Which solvable potential comes closest to the Deutsch potential in two dimensions?

In the continuum in two dimensions, H = −½∇² + V(r) in atomic units, with V(r) = −(1 − e^(−5r))/r. With n radial nodes, bound the levels (n = 0, m = 0), (n = 1, m = 0), (n = 1, |m| = 1) and (n = 2, m = 0) by pointwise comparison with solvable potentials. Errors, in brackets, are relative to the binding energy.

Bounds are rounded outwards (lower ones down, upper ones up). Errors and the gap come from the printed numbers.

Let U be V plus the centrifugal term. If U − W ≥ c everywhere, min–max puts each level above c plus W's level, and U − W ≤ c puts it below. Each c is proved in interval arithmetic, for rounded parameters. Only some of the forms tried are listed. On each side the last is the best, leaving aside any that barely improves on a simpler one. Errors are measured from the middle of the node count's interval.

For n = 0, m = 0, U = −(1 − e^(−5r))/r − 0.125/r², and a validated node count gives −0.9583 < E < −0.9582.
- The Coulomb form, W = ½[s(s − 1)/r² − b/r], has the level ½[−b²/(2n + 2s)²]. With s = 0.5 and b = 1.22: W = −0.125/r² − 0.61/r and U − W ≥ −0.6373, tightest at r ≈ 0.41. Adding ½[−(1.22/1)²] ≈ −0.7442 gives E ≥ −1.382 (44%).
- The Pöschl–Teller form, W = ½[α²s(s − 1)/sinh²(αr) − α²b(b + 1) sech²(αr)], has the level ½[−α²(b − s − 2n)²] if b > s + 2n. With α = 2.5, s = 0.5 and b = 0.762: W = −0.78125/sinh²(2.5r) − 4.1957625 sech²(2.5r) and U − W ≥ −1.0705, tightest at r ≈ 0 and 0.76. Adding ½[−(2.5·0.262)²] ≈ −0.21451 gives E ≥ −1.286 (34%).
- From below, the search found no gain from moving s away from 0.5 in the Coulomb form.
- The oscillator form, W = ½[s(s − 1)/r² + b²r²], has the level ½[b(4n + 2s + 1)]. With s = 0.5 and b = 0.922: W = −0.125/r² + 0.425042r² and U − W ≤ −1.4159, tightest at r ≈ 1.0. Adding ½[0.922·2] ≈ 0.9220 gives E ≤ −0.493 (49%).
- Kratzer, with s = 0.94 and b = 2.21: W = −0.0282/r² − 1.105/r and U − W ≤ 0.0286, tightest at r ≈ 0.27 and 1.8. Adding ½[−(2.21/1.88)²] ≈ −0.6909 gives E ≤ −0.662 (31%).
- Pöschl–Teller, with α = 1.1, s = 0.5 and b = 1.57: W = −0.15125/sinh²(1.1r) − 2.4411145 sech²(1.1r) and U − W ≤ 0, tightest at r ≈ 0.63 and ∞. Adding ½[−(1.1·1.07)²] ≈ −0.6927 gives E ≤ −0.692 (28%).
- From above, the search found no gain from moving s away from 0.5 in the oscillator form.
The gap is 62%. This is how far the two best curves lie from U:
r | 0.12 | 0.34 | 0.77 | 1.4 | 2.4
probability inside r | 2% | 15% | 50% | 84% | 98%
Pöschl–Teller, below | 0.894 | 0.632 | 0.0004 | 0.311 | 0.632
Pöschl–Teller, above | 1.411 | 0.324 | 0.034 | 0.337 | 0.386

For n = 1, m = 0, U = −(1 − e^(−5r))/r − 0.125/r², and a validated node count gives −0.1704 < E < −0.1703.
- Coulomb, with s = 0.5 and b = 2: W = −0.125/r² − 1/r and U − W ≥ 0, tightest at r = ∞. Adding ½[−(2/3)²] ≈ −0.2222 gives E ≥ −0.223 (31%).
- Oscillator, with s = 0.5 and b = 0.0378: W = −0.125/r² + 0.00071442r² and U − W ≤ −0.1689, tightest at r ≈ 8.9. Adding ½[0.0378·6] ≈ 0.1134 gives E ≤ −0.055 (68%).
- Pöschl–Teller, with α = 0.13, s = 0.5 and b = 5.4: W = −0.0021125/sinh²(0.13r) − 0.292032 sech²(0.13r) and U − W ≤ 0.0004, tightest at r ≈ 5.9 and ∞. Adding ½[−(0.13·2.9)²] ≈ −0.0711 gives E ≤ −0.070 (59%).
- Kratzer, with s = 0.9 and b = 2.06: W = −0.045/r² − 1.03/r and U − W ≤ 0.0029, tightest at r ≈ 5.3. Adding ½[−(2.06/3.8)²] ≈ −0.1469 gives E ≤ −0.144 (15%).

For n = 1, |m| = 1, U = −(1 − e^(−5r))/r + 0.375/r², and a validated node count gives −0.079141 < E < −0.079140.
- Pöschl–Teller, with α = 0.27, s = 0.9 and b = 3.31: W = −0.0032805/sinh²(0.27r) − 0.519999345 sech²(0.27r) and U − W ≥ −0.09203, tightest at r ≈ 0.94 and 8.0. Adding ½[−(0.27·0.41)²] ≈ −0.00613 gives E ≥ −0.0982 (24%).
- Coulomb, with s = 1.5 and b = 2: W = 0.375/r² − 1/r and U − W ≥ 0, tightest at r = ∞. Adding ½[−(2/5)²] ≈ −0.080000 gives E ≥ −0.08000 (1.1%).
- Oscillator, with s = 1.5 and b = 0.0156: W = 0.375/r² + 0.00012168r² and U − W ≤ −0.09364, tightest at r ≈ 16. Adding ½[0.0156·8] ≈ 0.06240 gives E ≤ −0.0312 (61%).
- Pöschl–Teller, with α = 0.07, s = 1.5 and b = 7.48: W = 0.0018375/sinh²(0.07r) − 0.15540448 sech²(0.07r) and U − W ≤ 0.00001, tightest at r ≈ 11 and ∞. Adding ½[−(0.07·3.98)²] ≈ −0.038809 gives E ≤ −0.0387 (51%).
- Kratzer, with s = 1.58 and b = 2.05: W = 0.4582/r² − 1.025/r and U − W ≤ 0.00188, tightest at r ≈ 6.7. Adding ½[−(2.05/5.16)²] ≈ −0.07892 gives E ≤ −0.0770 (2.7%).

For n = 2, m = 0, U = −(1 − e^(−5r))/r − 0.125/r², and a validated node count gives −0.06800 < E < −0.06799.
- Coulomb, with s = 0.5 and b = 2: W = −0.125/r² − 1/r and U − W ≥ 0, tightest at r = ∞. Adding ½[−(2/5)²] ≈ −0.08000 gives E ≥ −0.0800 (18%).
- Pöschl–Teller, with α = 0.045, s = 0.5 and b = 9.49: W = −0.000253125/sinh²(0.045r) − 0.10079447625 sech²(0.045r) and U − W ≤ 0.0001, tightest at r ≈ 17 and ∞. Adding ½[−(0.045·4.99)²] ≈ −0.02521 gives E ≤ −0.0251 (63%).
- Kratzer, with s = 0.89 and b = 2.02: W = −0.04895/r² − 1.01/r and U − W ≤ 0.00033, tightest at r ≈ 15. Adding ½[−(2.02/5.78)²] ≈ −0.06107 gives E ≤ −0.0607 (11%).

By these comparisons, the step from (n = 1, |m| = 1) up to (n = 2, m = 0) is between −0.003 and 0.020, which leaves their order open.